Quantum Max Cut on a graph with 7 vertices and 10 edges

On 7 qubits, hᵢⱼ = (1 − SWAPᵢⱼ)/2 projects on a singlet. Bound the top eigenvalue λ of Σ hᵢⱼ over the 10 edges 1–2, 1–3, 2–3, 2–5, 3–4, 3–6, 3–7, 4–5, 5–6, 5–7.

Bounds are rounded outwards (lower ones down, upper ones up). Percentages come from the printed bounds, and the share of λ that the matching achieves is rounded down.

Any state's score bounds λ from below. A maximum cut, {1,2,4,6,7} | {3,5}, misses 1–2, and scores 9/2 as a product state. Singlets on the matching 1–2, 3–7, 5–6 leave 1/4 on the other edges, and score 3 + 7/4 = 4.75.

From above, a star of d edges has Σh ≤ (d+1)/2, so the positive parts of 2⟨h⟩ − 1 form a fractional matching. Its dual, yᵢ + yⱼ ≥ 1 with y = 1 on {2,3,5} (0 elsewhere), gives λ ≤ (10 + 3)/2 = 6.5.

Squares of Hermitian operators are nonnegative, and expand by h² = h and {hᵢⱼ, hᵢₖ} = (hᵢⱼ + hᵢₖ − hⱼₖ)/2.
  (2 − (h₃₄ + h₃₆ + h₃₇))² = 4 − 2(h₃₄ + h₃₆ + h₃₇) − 0.5(h₄₆ + h₄₇ + h₆₇), weight 15
  (5 − 2(h₂₅ + h₄₅ + h₅₆ + h₅₇))² = 25 − 10(h₂₅ + h₄₅ + h₅₆ + h₅₇) − 2(h₂₄ + h₂₆ + h₂₇ + h₄₆ + h₄₇ + h₆₇), weight 3
  (3 − 2(h₁₂ + h₁₃ + h₂₃))² = 9 − 6(h₁₂ + h₁₃ + h₂₃), weight 5
The weighted sum is ≥ 0, with constant 15×4 + 3×25 + 5×9 = 180. Dropping non-edges, each coefficient of −h should reach 30:
  1–2: 5×6 = 30
  1–3: 5×6 = 30
  2–3: 5×6 = 30
  2–5: 3×10 = 30
  3–4, 3–6, 3–7: 15×2 = 30
  4–5, 5–6, 5–7: 3×10 = 30
So λ ≤ 180/30 = 6.

Diagonalization certifies 5.84413 ≤ λ ≤ 5.84414. Measured from the lower end, the stars are 11% off and these squares 2.7%. At level k of a hierarchy, a semidefinite program finds the best sum of squares of degree-k polynomials in Paulis or swaps:
  Pauli level 1 (11 moments): λ ≤ 8.7322, 49% off
  swap level 1 (42 moments): λ ≤ 5.8470, 0.049% off
  Pauli level 2 (42 moments): λ ≤ 5.84488, 0.013% off
  swap level 2 (67 moments, 0.4 s): λ ≤ 5.84414, <0.001% off

Total spin 7/2 scores 0. For each lower total spin S, the top eigenvalue, and its bound from swap level 1 with ⟨hS²⟩ = S(S+1)⟨h⟩ imposed:
  S = 5/2, irrep [6,1], dimension 7 − 1 = 6: x/2 ≈ 3.279, where x⁴ − 16x³ + 89x² − 200x + 147 = 0; bound 3.279
  S = 3/2, irrep [5,2], dimension 21 − 7 = 14: 5.512; bound 5.512
  S = 1/2, irrep [4,3], dimension 35 − 21 = 14: x/2 ≈ 5.844, where x⁴ − 32x³ + 369x² − 1808x + 3155 = 0; bound 5.845
Only S = 1/2 has a bound reaching λ.

By the printed squares alone, the matching achieves 4.75/6 ≥ 79.1% of λ.